Delsarte–Yudin and Cohn–Woo three-point bounds for 59 particles on the sphere S⁴ with the Riesz repulsion 1/r⁶

N = 59 classical particles lie on the unit sphere in ℝ⁵, and r is the chord between two. The energy E sums 1/r⁶ over all 1711 pairs, and E₀ is its minimum.

Bounds are rounded outwards (lower ones down, upper ones up). The percentages that pairs and triples leave or close come from the printed bounds, and shares of the slack are rounded so that they add up.

With t = x·y = 1 − r²/2, a pair has f(t) = 1/(2 − 2t)³. The zonal polynomials of S⁴ are P₁ = t, P₂ = (5t² − 1)/4, P₃ = (7t³ − 3t)/4, P₄ = (21t⁴ − 14t² + 1)/8, P₅ = (33t⁵ − 30t³ + 5t)/8, P₆ = (429t⁶ − 495t⁴ + 135t² − 5)/64, … By the addition theorem, each structure factor S_k = 1 + (2/59) Σ_pairs P_k(t) is a sum of squares. For h = Σ c_k P_k,
E = 1740.5 c₀ − 29.5 h(1) + Σ_pairs (f − h) + 29.5 Σ_(k≥1) c_k S_k,
so E₀ ≥ 1740.5 c₀ − 29.5 h(1) if h ≤ f and c₁, c₂, … ≥ 0.

Where should h touch f? The uniform moments are ⟨t^j⟩ = 0, 1/5, 0, 3/35, 0, 1/21, 0, … If S₁ to S_m vanished, a particle's 58 partners would have Σ t^j = 59⟨t^j⟩ − 1 = −1, 54/5, −1, 142/35, −1, 38/21, −1, … up to j = m. Rule m, the Gauss or Radau quadrature for these sums, puts w partners at each root t of a polynomial. As f's derivatives are nonnegative, its Hermite interpolant there is an h ≤ f. Each has c_k ≥ 0, and proves E₀ ≥ 29.5 Σ w f. The last column is the rule's own 1 + Σ w P_(m+1)(t), which no real configuration can make negative. All entries are calculated from the unrounded t and w.
m | polynomial | t (w) | f(t) | lower bound | S_(m+1)
1 | 58t + 1 | −0.017 (58) | 0.1188 | 203 | −13
2 | (t + 1)(285t − 49) | −1 (9.36), 0.172 (48.64) | 0.01563, 0.2201 | 320 | −14
3 | 265t² + 20t − 49 | −0.469 (27.62), 0.394 (30.38) | 0.03940, 0.5615 | 535 | −5.2
4 | (t + 1)(343t² − 58t − 49) | −1 (2.61), −0.303 (31.65), 0.472 (23.73) | 0.01563, 0.05654, 0.8485 | 648 | −4.7
5 | 273t³ + 70t² − 97t − 10 | −0.693 (11.2), −0.099 (28.85), 0.535 (17.95) | 0.02576, 0.09423, 1.245 | 748.1 | −0.99
6 | (t + 1)(609t³ + 77t² − 203t − 11) | −1 (0.62), −0.618 (13.21), −0.054 (27.2), 0.545 (16.96) | 0.01563, 0.02949, 0.1069, 1.331 | 763.4 | 1.8
At m = 7, 189t⁴ + 420t³ + 14t² − 140t − 11 has a root outside (−1, 1). Rule 6 has S₈ = 4.8, S₉ = −1.1, S₁₀ = −0.31, S₁₁ = 0.97, S₁₂ = 1.8. Imposing S_k ≥ 0 up to k = 22 gives 767.5.

For an explicit h of degree 5, round the nodes to −0.7, −0.7, −0.1, −0.1, 0.5, 0.5 (doubled where h is tangent). Calculated unrounded and shown to 4 decimals, f's divided differences are
order 0: 0.0254, 0.0254, 0.0939, 0.0939, 1, 1
order 1: 0.0449, 0.1141, 0.2561, 1.5101, 6
order 2: 0.1154, 0.2367, 2.09, 7.4831
order 3: 0.2022, 1.5444, 8.9885
order 4: 1.1185, 6.2033
order 5: 4.2373
h = 0.0254 + 0.0449(t + 0.7) + 0.1154(t + 0.7)² + 0.2022(t + 0.7)²(t + 0.1) + 1.1185(t + 0.7)²(t + 0.1)² + 4.2373(t + 0.7)²(t + 0.1)²(t − 0.5)
= 0.1184 + 0.2425t + 0.1131t² + 1.9071t³ + 5.7796t⁴ + 4.2373t⁵
= 0.6364 + 2.0688 P₁ + 3.173 P₂ + 3.291 P₃ + 2.2018 P₄ + 1.0272 P₅.
Here f − h = (t + 0.7)²(t + 0.1)²(t − 0.5)² f⁽⁶⁾(ξ)/720 ≥ 0, h(1) = 12.3982 and E₀ ≥ 741.

Could real particles follow rule 6? Call its shells A, B, C, D. The polynomials ℓ_a = Σ ℓ_ak P_k that are 1 on shell a and 0 on the others are −0.0129 − 0.1706 P₁ − 0.1812 P₂ − 1.0235 P₃, 0.2887 − 0.3688 P₁ + 1.6205 P₂ + 2.2779 P₃, 0.3831 − 0.5129 P₁ − 2.6809 P₂ − 1.7849 P₃, 0.3411 + 1.0523 P₁ + 1.2416 P₂ + 0.5305 P₃. Sums of their products would be uniform averages, so a pair in shell c, at t, would carry 59 Σ ℓ_ak ℓ_bk P_k(t)/n_k − ℓ_a(1)δ_bc − ℓ_b(1)δ_ac triangles with the other sides a and b, where n_k = 1, 5, 14, 30 counts harmonics. The table uses the unrounded t and ℓ, and takes each triangle on one of its sides.
ab on c | Gram determinant | count
AA on A | −4 | 0.521
AB on A | −2.619 | −1.433
AC on A | −1.11 | 1.725
AD on A | −0.207 | −1.188
BB on A | −1.529 | 4.174
BC on A | −0.451 | −6.019
BD on A | −0.005 | 16.492
CC on A | −0.011 | 29.58
CD on A | −0.242 | 1.915
DD on A | −1.19 | −0.257
BB on B | −0.62 | −0.68
BC on B | 0.192 | 5.169
BD on B | 0.355 | 7.527
CC on B | 0.608 | 13.957
CD on B | 0.353 | 8.359
DD on B | −0.345 | 0.296
CC on C | 0.991 | 10.472
CD on C | 0.7 | 8.269
DD on C | 0.37 | 4.588
DD on D | 0.432 | 8.384
The count is negative for AB on A, AD on A, BC on A, DD on A and BB on B. The count is positive, although a negative determinant forbids the triangle, for AA on A, AC on A, BB on A, BD on A, CC on A, CD on A and DD on B.

For three distinct particles x, y, z let u = x·y, v = x·z, p = y·z − uv and q = (1 − u²)(1 − v²). The zonal polynomials of the azimuths about x become Q₀ = 1, Q₁ = p, Q₂ = (4p² − q)/3, Q₃ = 2p³ − pq, Q₄ = (16p⁴ − 12p²q + q²)/5, Q₅ = (16p⁵ − 16p³q + 3pq²)/3, … Averaged over triples, M_k[i, j] = 57⟨u^i v^j Q_k⟩ + ⟨u^(i+j) (1 − u²)^k⟩ is positive semidefinite, by the same addition theorem, and the Gram determinant requires q ≥ p². A semidefinite program adds this up to total degree D, and interval arithmetic verifies its bound.
D | moments | nearest shells t (w) with w > 0.06, uncertified | lower bound | seconds
12 | 101 | …, −0.79 (0.9), −0.67 (8.4), −0.36 (8.2), −0.02 (23.5), 0.55 (16.5) | 767.6 | 1.0
14 | 146 | …, −0.35 (7.7), −0.03 (21.1), 0.1 (2.6), 0.55 (14.4), 0.57 (2.1) | 769.4 | 3.6
16 | 203 | …, −0.22 (8.3), 0.01 (19), 0.25 (0.9), 0.55 (15.7), 0.61 (0.4) | 772.3 | 17

The best of 1000 numerical descents has, numerically, 17 kinds of site, with t from −0.964 to 0.640. Its verified energy gives 772.3 ≤ E₀ ≤ 794.2. Pairs alone leave 3.4% of the upper bound. Triples close 0.4% of that at D = 12, 7.1% at D = 14 and 18.0% at D = 16, leaving 2.8%.

At D = 16 the gain over pairs (uncertified) falls to 92% without M₀, 35% without M₁, 59% without M₂, 49% without M₃, 86% without M₄ and 84% without M₅. It stays above 95% without q ≥ p². These tests don't cover the other constraints. S₁ to S₁₀ are 0, 0.00050, 0, 0.0017, 0, 0.029, 2.5, 2.9, 0.44, 0 in the relaxed optimum (where 0 means under 10⁻⁴) and 0.00013, 0.0014, 0.0055, 0.012, 0.051, 0.11, 2.6, 2.3, 0.43, 0.42 in the trial. On the trial, the certificate's slack comes from penalized triangles (47%), M₄ (12%), M₅ (11%), M₂ (10%), M₃ (8%) and smaller terms (12%). No pair's slack can exceed the gap, so interval bounds on it show that a ground state has every r ≥ 0.5.